Choosing moments to bound the energy of a 12-site piece of the triangular lattice in the attractive Hubbard model

The sites, with one orbital each, lie on a triangular grid:

 1   2   3   4   5
   6       7   8   9
            10  11  12

The 20 nearest-neighbour bonds are 1–2–3–4–5, 7–8–9, 10–11–12, 1–6, 2–6, 3–7, 4–7, 4–8, 5–8, 5–9, 7–10, 8–10, 8–11, 9–11 and 9–12. The Hamiltonian is H = −t Σ hᵢⱼ + U Σ nᵢ↑nᵢ↓, where hᵢⱼ = Σσ (c†ᵢσ cⱼσ + h.c.) hops along a bond. Here t = 1 and U = −2, so energies are in units of t.

E₀ is the lowest energy of this finite lattice model with 12 electrons. Which of 11 families of constraints raise a lower bound on it most?

Bounds are rounded outwards (lower ones down, upper ones up). Unless stated otherwise, gaps and percentages come from the printed numbers.

The one-electron levels are −3.906, −2.320, −1.827, −1, −0.477, 0.619, 1 (twice), 1.254, 1.550, 2 and 2.107, so 12 free electrons close a shell below a gap of 0.381, at a total of −17.82. With the interaction, the best determinant found gives E₀ ≤ −24.147, and a Lanczos vector of spin 0 over 853,776 determinants gives E₀ ≤ −24.856. Their difference, 0.709, serves as the correlation energy.

A ground state makes the matrix ⟨A†B⟩ positive semidefinite for A, B in any list of operators, and has ⟨A†(Σnᵢ − 12)⟩ = 0, so the least ⟨H⟩ under these conditions is a lower bound. The first list has 1, cᵢσ, nᵢ, nᵢ↑nᵢ↓, cᵢ↑cᵢ↓, the spins Sᵢ and their adjoints. Averaging over spin rotations and the four permutations of the sites that preserve H leaves 257 unknown moments, and the bound is −29.821, which up to rounding is the free value plus U for six pairs. No state has the optimal moments found. They make site 1 empty, single and double with probabilities p₀ = 0.558, p₁ = 0.000 and p₂ = 0.442, for which Cauchy–Schwarz limits √(⟨h₁₂⟩² + ⟨h₁₆⟩²) to √(8p₁)(√p₀ + √p₂) = 0.00, yet they have √(0.608² + 1.768²) = 1.87.

At site 2 the equations of motion are
  [c₂↑, H] = −c₁↑ − c₃↑ − c₆↑ − 2n₂↓c₂↑,
  [n₂↓c₂↑, H] = −2n₂↓c₂↑ − (n₂↓c₁↑ − S⁻₂c₁↓ + c†₁↓c₂↑c₂↓) − (n₂↓c₃↑ − S⁻₂c₃↓ + c†₃↓c₂↑c₂↓) − (n₂↓c₆↑ − S⁻₂c₆↓ + c†₆↓c₂↑c₂↓).
They suggest some of these 11 candidates, each taken together with adjoints, spin-rotated images and i ↔ j:
- Hubbard operators: nᵢ↓cᵢ↑ on the 12 sites
- hops: Σσ c†ᵢσ cⱼσ on the 20 bonds
- singlet pairs: cᵢ↑cⱼ↓ − cᵢ↓cⱼ↑ on the 20 bonds
- spin-dressed electrons: Sᶻᵢcⱼ↑ + S⁻ᵢcⱼ↓ on the 20 bonds
- charge-dressed electrons: nᵢcⱼ↑ on the 20 bonds
- pair-dressed holes: c†ⱼ↓cᵢ↑cᵢ↓ on the 20 bonds
- exchange operators: Sᵢ·Sⱼ on the 20 bonds
- assisted hops: Σσ (nᵢ,−σ − ½)c†ᵢσ cⱼσ on the 20 bonds
- distant pair dressings: c†ₖ↓cᵢ↑cᵢ↓ on the 19 pairs i, k two bonds apart
- distant hops: c†ᵢσ cₖσ′ on the 19 pairs i, k two bonds apart
- three-site density matrices: ρ ⪰ 0 on the 36 connected triples

Each round tries every candidate left. The table gives the share of the remaining gap that it closes, and the best is kept. A row ends when its family is kept, and too large means over 3500 moments. Nothing tried in round 5 reaches 2%, so we stop there. Figures for sets whose bounds aren't printed use unrounded values.

candidate | round 1 | round 2 | round 3 | round 4 | round 5
Hubbard operators | 84%
hops | 43% | 0% | 0.2% | 0.1% | 1%
singlet pairs | 0% | 0% | 0% | 0% | 0.3%
spin-dressed electrons | 50% | 35% | 34% | too large | too large
charge-dressed electrons | 0% | 47%
pair-dressed holes | 0% | 21% | 45%
exchange operators | 0% | 0% | 0% | 0% | 0.1%
assisted hops | 47% | 8% | 0.1% | 0% | too large
distant pair dressings | 0% | 7% | 23% | too large | too large
distant hops | 11% | 0% | 0.1% | 0.1% | 0.4%
three-site density matrices | 65% | 32% | 14% | 6%

round | added | moments | largest block | seconds for the kept set | E₀ ≥ | gap/correlation energy
1 | Hubbard operators | 358 | 16 | 0.06 | −25.653 | 112%
2 | charge-dressed electrons | 986 | 37 | 0.8 | −25.278 | 60%
3 | pair-dressed holes | 2060 | 58 | 3.8 | −25.088 | 33%
4 | three-site density matrices | 2894 | 58 | 12 | −25.075 | 31%

The charge-dressed electrons work together with the Hubbard operators: they raise the bound by under 0.001 in round 1, but by 0.375 in round 2. Once the Hubbard operators are in, the gain from three-site density matrices falls from 3.209 to 0.254. Leaving one family out of the final set multiplies its gap by 4.2 (Hubbard operators), 1.87 (charge-dressed electrons), 1.65 (pair-dressed holes) and 1.06 (three-site density matrices).

Here are some uncertified moments of the optima found, beside the symmetry-averaged trial state's. Spin correlations are left out where the energy needn't fix them yet.

moment | round 1 | round 2 | round 4 | trial state
⟨n₁⟩ | 0.966 | 0.938 | 0.943 | 0.922
⟨n₂⟩ | 0.986 | 1.054 | 1.107 | 1.151
⟨n₃⟩ | 1.232 | 1.239 | 1.251 | 1.260
⟨n₄⟩ | 0.916 | 0.941 | 0.918 | 0.920
⟨n₅⟩ | 1.125 | 1.089 | 1.089 | 1.088
⟨n₁↑n₁↓⟩ | 0.375 | 0.338 | 0.335 | 0.317
⟨n₂↑n₂↓⟩ | 0.359 | 0.374 | 0.393 | 0.406
⟨n₃↑n₃↓⟩ | 0.473 | 0.459 | 0.463 | 0.459
⟨n₄↑n₄↓⟩ | 0.322 | 0.319 | 0.289 | 0.273
⟨n₅↑n₅↓⟩ | 0.416 | 0.378 | 0.369 | 0.354
⟨h₁₂⟩ | 0.869 | 0.778 | 0.728 | 0.678
⟨h₁₆⟩ | 1.224 | 1.319 | 1.343 | 1.445
⟨h₂₃⟩ | 1.083 | 1.206 | 1.229 | 1.279
⟨h₃₄⟩ | 0.795 | 0.742 | 0.718 | 0.677
⟨h₄₅⟩ | 0.883 | 0.884 | 0.864 | 0.847
⟨S₁·S₂⟩ | – | – | −0.056 | −0.046
⟨S₁·S₆⟩ | – | – | −0.133 | −0.145
⟨S₂·S₃⟩ | – | – | −0.121 | −0.114
⟨S₃·S₄⟩ | – | – | −0.067 | −0.042

The mean occupations per one-electron orbital, each rounded on its own, are:

level | round 1 | round 2 | round 4 | trial state
−3.906 | 1.993 | 1.986 | 1.983 | 1.982
−2.320 | 1.985 | 1.971 | 1.967 | 1.966
−1.827 | 1.978 | 1.962 | 1.961 | 1.957
−1.000 | 1.957 | 1.948 | 1.949 | 1.952
−0.477 | 1.924 | 1.913 | 1.931 | 1.929
0.619 | 1.037 | 1.312 | 1.462 | 1.675
1.000 | 0.339 | 0.318 | 0.228 | 0.147
1.254 | 0.227 | 0.175 | 0.143 | 0.090
1.550 | 0.114 | 0.067 | 0.086 | 0.078
2.000 | 0.058 | 0.010 | 0.024 | 0.036
2.107 | 0.048 | 0.020 | 0.037 | 0.043

With the multipliers checked in interval arithmetic, the families kept give −25.075 ≤ E₀ ≤ −24.856. For other values of U, here is the bracket with the first list and Hubbard operators, and the share of it that one more family closes.

U | −8 | 1 | 2 | 4 | 8 | 16
E₀ ≤ | −53.636 | −14.917 | −12.411 | −8.526 | −4.703 | −2.515
E₀ ≥ | −55.577 | −15.332 | −13.518 | −10.808 | −7.528 | −4.517
hops | 0% | 4% | 2% | 2% | 1% | 1%
singlet pairs | 0% | 4% | 6% | 6% | 6% | 6%
spin-dressed electrons | 19% | 74% | 70% | 64% | 67% | 78%
charge-dressed electrons | 51% | 32% | 24% | 19% | 18% | 16%
pair-dressed holes | 24% | 14% | 11% | 8% | 7% | 5%
exchange operators | 0% | 0% | 0% | 0% | 0% | 0%
assisted hops | 14% | 8% | 8% | 9% | 12% | 20%
distant pair dressings | 5% | 6% | 3% | 1% | 0.5% | 0.1%
distant hops | 0% | 0% | 0% | 0% | 0% | 0%
three-site density matrices | 35% | 35% | 35% | 33% | 36% | 43%